Ground-state bootstrap of an anharmonic well in a magnetic field

A spinless particle of unit mass and charge moves in ℝ², with ħ = 1, in a uniform field B = 4 across the plane. H = ½(p − A)² + V, with A = ½B(−y, x) and
  V = −2(x² + y²) − 0.5(x² + y²)² − x²y² + 0.5(x² + y²)³ − x.
Bound the ground energy E₀ on both sides.

Bounds, including those on V and trial energies, are rounded outwards (lower ones down, upper ones up). Widths, growth factors and percentages come from the printed numbers, and keep two significant digits.

Expanded,
  H = 0.5p_x² + 0.5p_y² − 2xp_y + 2yp_x + 0.5x⁶ + 1.5x⁴y² + 1.5x²y⁴ + 0.5y⁶ − 0.5x⁴ − 2x²y² − 0.5y⁴ − x.
Means are averaged over the symmetry y → −y with complex conjugation. The equations of motion are
  i[H, x] = p_x + 2y
  i[H, y] = p_y − 2x
  i[H, p_x] = 2p_y − 3x⁵ − 6x³y² − 3xy⁴ + 2x³ + 4xy² + 1
  i[H, p_y] = −2p_x − 3x⁴y − 6x²y³ − 3y⁵ + 4x²y + 2y³
and stationarity gives
  O = y: ⟨p_y⟩ − 2⟨x⟩ = 0
  O = p_x: 2⟨p_y⟩ − 3⟨x⁵⟩ − 6⟨x³y²⟩ − 3⟨xy⁴⟩ + 2⟨x³⟩ + 4⟨xy²⟩ + 1 = 0
  O = xy: ⟨xp_y⟩ + ⟨yp_x⟩ − 2⟨x²⟩ + 2⟨y²⟩ = 0
  O = xp_x: ⟨p_x²⟩ + 2⟨xp_y⟩ + 2⟨yp_x⟩ − 3⟨x⁶⟩ − 6⟨x⁴y²⟩ − 3⟨x²y⁴⟩ + 2⟨x⁴⟩ + 4⟨x²y²⟩ + ⟨x⟩ = 0
  O = yp_y: ⟨p_y²⟩ − 2⟨xp_y⟩ − 2⟨yp_x⟩ − 3⟨x⁴y²⟩ − 6⟨x²y⁴⟩ − 3⟨y⁶⟩ + 4⟨x²y²⟩ + 2⟨y⁴⟩ = 0
No operator lowers the ground energy, so ⟨O†[H, O]⟩ ≥ 0:
  O = x − iy: −⟨xp_y⟩ + ⟨yp_x⟩ + 2⟨x²⟩ + 2⟨y²⟩ + 1 ≥ 0
  O = p_x + ip_y: −2⟨p_x²⟩ − 2⟨p_y²⟩ + 3⟨x⁵p_y⟩ − 3⟨x⁴yp_x⟩ + 6⟨x³y²p_y⟩ − 6⟨x²y³p_x⟩ + 3⟨xy⁴p_y⟩ − 3⟨y⁵p_x⟩ − 2⟨x³p_y⟩ + 4⟨x²yp_x⟩ − 4⟨xy²p_y⟩ + 2⟨y³p_x⟩ − ⟨p_y⟩ + 9⟨x⁴⟩ + 18⟨x²y²⟩ + 9⟨y⁴⟩ − 5⟨x²⟩ − 5⟨y²⟩ ≥ 0
  O = p_x − ip_y: 2⟨p_x²⟩ + 2⟨p_y²⟩ − 3⟨x⁵p_y⟩ + 3⟨x⁴yp_x⟩ − 6⟨x³y²p_y⟩ + 6⟨x²y³p_x⟩ − 3⟨xy⁴p_y⟩ + 3⟨y⁵p_x⟩ + 2⟨x³p_y⟩ − 4⟨x²yp_x⟩ + 4⟨xy²p_y⟩ − 2⟨y³p_x⟩ + ⟨p_y⟩ + 9⟨x⁴⟩ + 18⟨x²y²⟩ + 9⟨y⁴⟩ − 5⟨x²⟩ − 5⟨y²⟩ ≥ 0
  O = p_x − ix: −⟨p_x²⟩ + 2⟨xp_y⟩ − 2⟨yp_x⟩ − 3⟨x⁶⟩ − 6⟨x⁴y²⟩ − 3⟨x²y⁴⟩ + 9.5⟨x⁴⟩ + 13⟨x²y²⟩ + 1.5⟨y⁴⟩ − 3⟨x²⟩ − 2⟨y²⟩ + ⟨x⟩ + 0.5 ≥ 0
  O = p_y − iy: −⟨p_y²⟩ + 2⟨xp_y⟩ − 2⟨yp_x⟩ − 3⟨x⁴y²⟩ − 6⟨x²y⁴⟩ − 3⟨y⁶⟩ + 1.5⟨x⁴⟩ + 13⟨x²y²⟩ + 9.5⟨y⁴⟩ − 2⟨x²⟩ − 3⟨y²⟩ + 0.5 ≥ 0
Products of x and p are Weyl-ordered.

The lowest Landau level and V ≥ −4.125, which a sum of squares proves, give E₀ ≥ −2.125.

By themselves, squares O†O with O above weight 3 add nothing, since their leading terms can't cancel. They count in the rows that impose both ⟨O†O⟩ ≥ 0 and ⟨O†[H, O]⟩ ≥ 0. The weights are 1 for x and y and 3 for each momentum. The table has the least and greatest ⟨H⟩ that the constraints allow, for all O up to a weight, from exactly checked semidefinite duals. The width between them is relative to E₀ − min V ≈ 3.57.

constraints | free moments | lower | upper | width | seconds
squares only | 27 | −0.72 | none | — | 0.03
both, weight 3 | 27 | −0.72 | 1.46 | 0.61 | 0.09
both, weight 4 | 48 | −0.575 | 0.88 | 0.41 | 0.3
both, weight 5 | 76 | −0.5562 | −0.25 | 0.086 | 0.9
both, weight 6 | 106 | −0.554494 | −0.543 | 0.0032 | 4
both, weight 7 | 148 | −0.55444837 | −0.55431 | 3.9×10⁻⁵ | 17
both, weight 8 | 202 | −0.55444766 | −0.5544459 | 4.9×10⁻⁷ | 62

A trial state with 46 oscillator states a mode gives E₀ ≤ −0.55444764. With constraints left out at weight 6, each bound's distance from the opposite end of the best interval, [−0.55444766, −0.55444764], grows by the factor in brackets:

restriction | lower | upper
momenta appear in no product | −0.622 (×1500) | 1.25 (×160)
no product of two momenta | −0.554546 (×2.1) | −0.484 (×6.2)
no O above weight 3 mixes variables | −0.571 (×360) | 0.96 (×130)
⟨O†[H, O]⟩ ≥ 0 only to weight 5, stationarity kept | −0.554516 (×1.5) | −0.511 (×3.8)
⟨O†O⟩ only to weight 5 | −0.55492 (×10) | −0.43 (×11)

With ⟨H⟩ at most the trial state's energy, the constraints bound other means, beside uncertified values.

mean of | certified at weight 6 | an optimum with squares only
L = xp_y − yp_x | [2.17938, 2.18015] | 2.33
x² + y² | [1.41004, 1.41029] | 1.49
x | [0.93565, 0.93606] | 0.79
x² − y² | [0.5938, 0.5950] | 0.34
(x² + y²)² | [2.44880, 2.44944] | 2.57

The trial states (x + iy)ᵐ exp(−(x² + y²)/4v) have energies
  m = 0: 0.25/v − 5v² + 24v³ ≤ 1.027 at v = 0.29
  m = 1: 0.5/v − 2 − 15v² + 96v³ ≤ 0.547 at v = 0.24
  m = 2: 0.75/v − 4 − 30v² + 240v³ ≤ 0.470 at v = 0.2
  m = 3: 1/v − 6 − 50v² + 480v³ ≤ 0.735 at v = 0.18
At B = 0, weight 6 and a trial state put the ground energy in [−1.34912, −1.34899], so the diamagnetic shift is in [0.794542, 0.794673]. Keeping the zero-field state adds B²⟨x² + y²⟩/8 ≈ 2.61, which is 230% above the shift's upper bound. In other fields, at weight 6:

B | E₀ | ⟨xp_y − yp_x⟩
2 | [−1.1015, −1.1000] | [0.9145, 0.9167]
6 | [0.150, 0.174] | [3.607, 3.630]
8 | [0.947, 0.989] | [5.144, 5.190]